A one-dimensional mixture of two Bose gases and one Fermi gas with contact repulsion

Spinless particles fill an infinite line, with ħ = 1, total density 1 and pair potentials λc δ(x − x′). We bound the ground-state energy per particle, E, at λ = 0.05, 0.1, 1 and 5.

Species | Density | Mass | c with A | c with B | c with C
A (boson) | 0.1 | 1 | 3 | 3 | 2
B (boson) | 0.7 | 1 | 3 | 3 | 1
C (fermion) | 0.2 | 2 | 2 | 1 | –

Bounds on E and e(γ) are rounded outwards (lower ones down, upper ones up). Gaps come from the printed numbers.

A Lieb–Liniger gas of density n, inverse mass μ and coupling g has the energy density μn³e(γ)/2, with γ = g/(μn). Here e rises from γ at weak coupling to π²/3, and is enclosed from its integral equation, at the unrounded γ. The lowest state of any symmetry is bosonic, so this is a lower bound for any set of species that share μ and g. Split H into such pieces, where the μ's of those that hold a species add to at most its 1/mass, and the g's of those that hold a pair to at most its λc. The pieces' energies add to a lower bound. Like fermions never meet, so their coupling counts as ∞.

λ | Piece | n | μ | g | γ | e(γ) ≥ | Energy
0.05 | ABC | 1 | 0.16 | 0.05 | 0.313 | 0.24464 | 0.01957
0.05 | AB | 0.8 | 0.84 | 0.1 | 0.149 | 0.12587 | 0.02707
0.05 | C | 0.2 | 0.34 | ∞ | ∞ | 3.2898 | 0.00447
So E ≥ 0.0511. Unused coupling: AC 0.05.
0.1 | ABC | 1 | 0.26 | 0.1 | 0.385 | 0.2928 | 0.03806
0.1 | AB | 0.8 | 0.74 | 0.2 | 0.338 | 0.2618 | 0.04960
0.1 | C | 0.2 | 0.24 | ∞ | ∞ | 3.289 | 0.00316
So E ≥ 0.0908. Unused coupling: AC 0.1.
1 | ABC | 1 | 0.42 | 1 | 2.38 | 1.175 | 0.2468
1 | AB | 0.8 | 0.58 | 2 | 4.31 | 1.646 | 0.2444
1 | C | 0.2 | 0.08 | ∞ | ∞ | 3.289 | 0.0011
So E ≥ 0.492. Unused coupling: AC 1.
5 | ABC | 1 | 0.5 | 5 | 10.0 | 2.3107 | 0.5777
5 | AB | 0.8 | 0.5 | 10 | 25.0 | 2.8235 | 0.3614
So E ≥ 0.939. Unused coupling: AC 5.

From above, a group of species shares one Lieb–Liniger wavefunction, with μ averaged over its particles and g over its pairs. Groups that overlap are independent, and add the mean field λc n n′ for each two of their species. Separate domains divide the line; n is then the density inside one, and its energy is weighted by its share.

λ | Group | Domain (share) | n | μ | g | γ | e(γ) ≤ | Energy
0.05 | AB | 1 (1) | 0.8 | 1 | 0.15 | 0.188 | 0.1554 | 0.03978
0.05 | C | 1 (1) | 0.2 | 0.5 | ∞ | ∞ | 3.290 | 0.00658
Mean field adds 0.00900, so E ≤ 0.0554.
0.1 | A | 1 (0.11) | 10/11 | 1 | 0.3 | 0.330 | 0.2566 | 0.01060
0.1 | B | 2 (0.89) | 70/89 | 1 | 0.3 | 0.381 | 0.2909 | 0.06298
0.1 | C | 2 (0.89) | 20/89 | 0.5 | ∞ | ∞ | 3.290 | 0.00831
Mean field adds 0.01573, so E ≤ 0.0977.
1 | A | 1 (0.11) | 10/11 | 1 | 3 | 3.30 | 1.428 | 0.0590
1 | B | 2 (0.89) | 70/89 | 1 | 3 | 3.81 | 1.546 | 0.3347
1 | C | 2 (0.89) | 20/89 | 0.5 | ∞ | ∞ | 3.290 | 0.0083
Mean field adds 0.1573, so E ≤ 0.560.
5 | AB | 1 (0.82) | 40/41 | 1 | 15 | 15.4 | 2.587 | 0.9849
5 | C | 2 (0.18) | 10/9 | 0.5 | ∞ | ∞ | 3.290 | 0.2031
So E ≤ 1.188.

Method | λ = 0.05 | λ = 0.1 | λ = 1 | λ = 5
E ≥, pieces of one species (0.02 s per λ) | 0.0370 | 0.0623 | 0.289 | 0.480
E ≥, pieces of up to two species (0.06 s) | 0.0475 | 0.0839 | 0.441 | 0.797
E ≥, pieces of up to three species (0.07 s) | 0.0511 | 0.0908 | 0.492 | 0.939
E ≤, all independent | 0.0566 | 0.1014 | 0.680 | 2.431
E ≤, one group | 1.4805 | 1.4805 | 1.481 | 1.481
E ≤, all apart | 0.1085 | 0.1711 | 0.696 | 1.188
E ≤, best grouping | 0.0554 | 0.0977 | 0.560 | 1.188
best gap/upper bound | 7.8% | 7.1% | 12% | 21%